Two equal rooms joined by two doors

The hard box 0 < x < 24, 0 < y < 12 has a thin hard wall at x = 12, open for 0 < y < 1 and 3 < y < 12. Bound the lowest levels of the continuum −∇².

Bounds, including those on the lowest level's shift, are rounded outwards (lower ones down, upper ones up). Gaps and the shift come from the printed numbers.

Without the wall, the first levels are 5π²/576 = 0.08567 and π²/72 = 0.1370778. With the doors shut, the first is π²/72 = 0.1370778. At energy E, the mode sin qy with q = mπ/12 has κ = √(q² − E), and with unit value at the wall and zero at both ends, its slope drops there by D = 2κ coth 12κ.

Weinstein's method lowers the levels by relaxing ψ = 0 on the wall to the single condition ∫gψ dy = 0. Take g = 1 on (1, 1.25), 2 on (1.25, 2.75) and 12 on (2.75, 3), so that G = ∫g sin qy dy = [cos(q) + cos(5q/4) + 10 cos(11q/4) − 12 cos(3q)]/q. At E = 0.097:

m | κ | D | G | G²/D ≤
1 | 0.1687i | −0.1645 | 3.6133 | −79.36
2 | 0.4209 | 0.84187 | 5.66205 | 38.09
3 | 0.7210 | 1.442 | 5.3377 | 19.76
4 | 0.9998 | 2.000 | 2.960 | 4.39
5 | 1.2714 | 2.543 | −0.222 | 0.02
6 | 1.5396 | 3.079 | −2.680 | 2.34
7 | 1.806 | 3.612 | −3.377 | 3.16
8 | 2.071 | 4.142 | −2.247 | 1.22
9 | 2.3355 | 4.671 | −0.155 | 0.01
10 | 2.5994 | 5.199 | 1.616 | 0.51

The later terms add at most 9.68, for a total of at most −0.18. A negative total means that the constraint removes the one level below E, so λ₁ ≥ 0.097. From above, let ψ solve −∇²ψ = Eψ in each room. Across the doors it is piecewise linear, with 0 at the ends and 0 at 0.5, 1 at 3.5 and 2 at 7.5. Its transform is F = [−2 sin(3q) + 7/4 sin(7q/2) + 25/36 sin(15q/2)]/q². At E = 0.0991:

m | κ | D | F | F²D ≤
1 | 0.17482i | −0.2035 | 8.984 | −16.42
2 | 0.4184 | 0.8369 | −2.9205 | 7.14
3 | 0.7195 | 1.439 | −1.638 | 3.87
4 | 0.9988 | 1.998 | −0.165 | 0.06
5 | 1.2706 | 2.541 | −0.342 | 0.30
6 | 1.539 | 3.078 | 0.110 | 0.04
7 | 1.8054 | 3.611 | 0.6801 | 1.68
8 | 2.0706 | 4.141 | 0.346 | 0.50
9 | 2.335 | 4.670 | −0.079 | 0.03
10 | 2.599 | 5.198 | −0.154 | 0.13

The later terms add at most 2.59, for a total of at most −0.08. This has the sign of ∫|∇ψ|² − Eψ², so λ₁ ≤ 0.0991. With several functions of each kind the sums become matrices, whose negative eigenvalues count the levels. The first row below starts afresh, with a constant g on each piece of wall and a single hat function in each door, and later rows subdivide these, most finely near the wall's tips. Levels that the first row already fixes to within 0.05% are left out.

functions g, ψ | λ₁ | λ₃ | λ₄ | λ₁'s gap/shift | time
1, 2 | 0.0954 to 0.1036 | 0.2301 to 0.2368 | 0.318 to 0.343 | 21% | 80 ms
6, 5 | 0.0971 to 0.0989 | 0.2316 to 0.2339 | 0.3214 to 0.3315 | 4.5% | 0.1 s
10, 12 | 0.09727 to 0.09755 | 0.2317 to 0.2321 | 0.3217 to 0.3229 | 0.71% | 0.1 s
20, 27 | 0.097326 to 0.097358 | 0.2317 to 0.2319 | 0.3218 to 0.3220 | 0.081% | 0.3 s

The shift of λ₁ from the shut room is 0.03971 to 0.03976, and the table divides by the first. This shift is also the splitting from the lowest odd state, since that ignores the doors.